Frustrating spins 2 on a bow tie

All 5 sites have spin s = 2. H = Σ J Sᵢ·Sⱼ over 6 bonds:
J = 4 on 1–3
J = 1 on 1–2, 1–4, 1–5
J = x on 2–3, 4–5
As x rises from 0, bound the first point x* at which the ground state's total spin changes.

Bounds are rounded outwards (lower ones down, upper ones up), and the intercepts and slopes of the states' lines are rounded up. Percentages come from the printed bounds.

Write H = A + xB. For x ≤ 0, Lieb–Mattis applies to the sublattices {1} and {2,3,4,5}, of spins 2 and 4×2 = 8, so S = 6. Let E be the lowest energy with S = 6, and F that of the other 10 sectors. Certified diagonalization (<0.1 s) gives, at x = 0:
S | multiplets | energy ≥ | slope ⟨B⟩ ≤
2 | 65 | −26.300 | −2.668
3 | 70 | −27.856 | −1.501
4 | 64 | −29.515 | 0.598
5 | 51 | −31.240 | 3.666
6 | 35 | −33.011 | 7.715
7 | 20 | −22.012 | 7.466
8 | 10 | −8.530 | 7.393
9 | 4 | 7.999 | 7.584
The 3 sectors left out have energy ≥ −24.935.

Split B into solvable pieces:
  S₂·S₃ ≥ −2×(2 + 1) = −6
  S₄·S₅ ≥ −2×(2 + 1) = −6
So B ≥ −6 − 6 = −12. By Weyl, F ≥ −31.24 − 12x while E's state at x = 0 gives E ≤ −33.01 + 7.715x, so x* ≥ 1.77/19.715 ≥ 0.0897.

E and F are concave, so they lie above their chords and below their states' lines ⟨A⟩ + x⟨B⟩. The spin holds while one of E's lines is under F's chords, and has changed once one of F's lines is under E's chords. A coarse scan first finds the spin changed at x = 0.5, so start there.
x = 0.5: E ≥ −29.18 with line −32.978 + 7.599x, and F ≥ −29.443 (S = 5) with line −31.195 + 3.508x.
  −32.978 + 7.599x minus F's chord is −1.738 at 0 and 0.2645 at 0.5, so x* ≥ 0.5×1.738/2.0025 ≥ 0.4339.
  −31.195 + 3.508x minus E's chord is 1.816 at 0 and −0.261 at 0.5, so x* ≤ 0.5×1.816/2.077 ≤ 0.4372.
x = 0.435: E ≥ −29.674 with line −32.9876 + 7.6177x, and F ≥ −29.671 (S = 5) with line −31.2082 + 3.5341x.
  [0, 0.435] is safe: at worst, at 0.435, −29.673 < −29.671.
  −32.9876 + 7.6177x minus F's chord is −0.0029005 at 0.435 and 0.26425 at 0.5, so x* ≥ 0.435 + 0.065×0.0029005/0.2671505 ≥ 0.4357.
  −31.2082 + 3.5341x minus E's chord is 0.0031335 at 0.435 and −0.26115 at 0.5, so x* ≤ 0.435 + 0.065×0.0031335/0.2642835 ≤ 0.4358.

So 0.4357 ≤ x* ≤ 0.4358. The width is 0.023% of the lower end, and Weyl's bound reached 21% of that end. To first order in x, S = 5 would cross at (−31.24 + 33.011)/(7.715 − 3.666) ≈ 0.437. Classical spins start to cant near 0.500. Further diagonalization finds a ground state with S = 5 at x = 0.437 and 0.5; S = 2 at x = 1; S = 1 at x = 1.5 and 2; S = 2 at x = 3, 5 and 10.